Free energy of the spin-½ XXZ model on the simple cubic lattice with two types of bond at T = 3

The infinite simple cubic lattice has sites A and B in each cell (x,y,z). With a bare letter meaning cell 0, the bonds of type 1 are the translates of A–A(0,1,0), A–A(0,0,1), A–B, B–B(0,1,0) and B–B(0,0,1); those of type 2 are the translates of A–B(−1,0,0). Each site has Pauli matrices X, Y, Z, and H is the sum of −XᵢXⱼ − YᵢYⱼ − (1/2) ZᵢZⱼ over bonds of type 1 and −(1/2) XᵢXⱼ − (1/2) YᵢYⱼ − (1/4) ZᵢZⱼ over bonds of type 2. Bound f = −T ln tr e^(−H/T) per site.

Bounds are rounded outwards (lower ones down, upper ones up). Gaps and their scale Δ come from the printed numbers, and Δ is rounded up.

Cover the lattice with copies of a tile of N sites. The product of their Gibbs states gives Nf ≤ −T ln tr e^(−H_tile/T) + ⟨cut bonds⟩ (Gibbs–Bogoliubov).

The tile 1 = A, 2 = B has these levels, with Sᶻ = ΣZᵢ/2.
Sᶻ = 0: on ↑↓, ↓↑, [1/2, −2; −2, 1/2] gives −3/2, 5/2
Sᶻ = ±1: −1/2
The trace is e^(1/2) + 2e^(1/6) + e^(−5/6) ≈ 4.446, and the cut bonds average zero, so f ≤ −2.2380.

The tile 1 = A(0,0,−1), 2 = B(0,0,−1), 3 = A, 4 = B, repeated by (1,0,0), (0,1,0) and (0,0,2), has these levels.
Sᶻ = 0: on ↑↑↓↓, ↑↓↑↓, ↑↓↓↑, ↓↑↑↓, ↓↑↓↑, ↓↓↑↑, [0, 0, −2, −2, 0, 0; 0, 0, −2, −2, 0, 0; −2, −2, 2, 0, −2, −2; −2, −2, 0, 2, −2, −2; 0, 0, −2, −2, 0, 0; 0, 0, −2, −2, 0, 0] gives 1 − √33, 0 (×3), 2, 1 + √33
Sᶻ = ±1: on ↑↑↑↓, ↑↑↓↑, ↑↓↑↑, ↓↑↑↑, [0, −2, −2, 0; −2, 0, 0, −2; −2, 0, 0, −2; 0, −2, −2, 0] gives −4, 0 (×2), 4
Sᶻ = ±2: −2
The trace is e^(1.5815) + 2e^(4/3) + 2e^(2/3) + 7 + e^(−2/3) + 2e^(−4/3) + e^(−2.248) ≈ 24.491, so f ≤ −2.3987.

These are the bounds from the tiles found to keep the most squared coupling, with times that leave out that search.
N | bonds kept | f ≤ | time
2 | 1 of 6 | −2.2380 | <0.01 s
4 | 4 of 12 | −2.3987 | <0.01 s
6 | 7 of 18 | −2.4494 | 0.01 s
8 | 12 of 24 | −2.5661 | 0.02 s
12 | 20 of 36 | −2.6199 | 1 s

Now order the sites by z, then y, then x, then letter. Give each a shield, a few earlier sites, and let h be its bonds to earlier sites. By strong subadditivity, f is at least the mean over sites of ⟨h⟩ − T[S(site and shield) − S(shield)]. Each term alone is at least −T ln λmax(R), where R is e^(−h/T) traced over the site.
A has the earlier neighbours B(−1,0,0), A(0,−1,0), A(0,0,−1), and R has eigenvalues 2.059 (×2), 2.343 (×2), 2.606 (×2), 3.113 (×2). Its shield then grows by B(0,−1,0), A(0,1,−1), B(0,0,−1).
B has the earlier neighbours A, B(0,−1,0), B(0,0,−1), and R has eigenvalues 2.223 (×4), 2.829 (×2), 3.607 (×2). Its shield then grows by B(0,1,−1), A(1,−1,0), A(1,0,−1).
So −(3/2) ln(3.113 × 3.607) gives f ≥ −3.63. The Markov entropy decomposition instead minimizes that mean over density matrices that agree wherever their images under H's symmetries overlap, with shields grown to k sites. Its gap to the best tiling's f ≤ −2.6199 is given relative to Δ = 1.10, the most that the best lower bound lets f lie below −T ln 2.
k | unknown averages | f ≥ | gap/Δ | time
3 | 28 | −3.4307 | 74% | 0.2 s
4 | 109 | −3.2661 | 59% | 0.4 s
5 | 486 | −3.2108 | 54% | 3 s
6 | 1593 | −3.1746 | 50% | 38 s

These are some uncertified averages in the density matrices that attain those bounds, with a dash where none of them holds the sites.
average | k = 3 | k = 4 | k = 6
⟨XX⟩ on A, A(0,1,0) | 0.417 | 0.411 | 0.405
⟨ZZ⟩ on A, A(0,1,0) | −0.003 | 0.008 | 0.004
⟨XX⟩ on A, B | 0.418 | 0.421 | 0.408
⟨ZZ⟩ on A, B | −0.004 | 0.002 | −0.001
⟨XX⟩ on A, B(−1,0,0) | 0.399 | 0.409 | 0.376
⟨ZZ⟩ on A, B(−1,0,0) | 0.006 | 0.009 | 0.009
⟨XX⟩ on A, B(0,−1,0) | 0.548 | 0.396 | 0.382
⟨XX⟩ on B(−1,0,0), A(0,−1,0) | 0.546 | 0.503 | 0.374
⟨XX⟩ on B(−1,0,0), B(0,−1,0) | – | 0.516 | 0.465

With translations as the only lattice symmetry, k = 4 gives −3.3252. For comparison, the high-temperature series −T ln 2 − (189/64)T⁻¹ + (41/32)T⁻² + (2907/2048)T⁻³ is no bound. It is set beside the bounds on f here.
T | k = 4 ≥ | tiles ≤ | series
12 | −8.592 | −8.468 | −8.554
6 | −4.735 | −4.448 | −4.609
3 | −3.267 | −2.619 | −2.869
3/2 | −2.960 | −1.982 | −2.018
3/4 | −2.936 | −1.836 | 1.185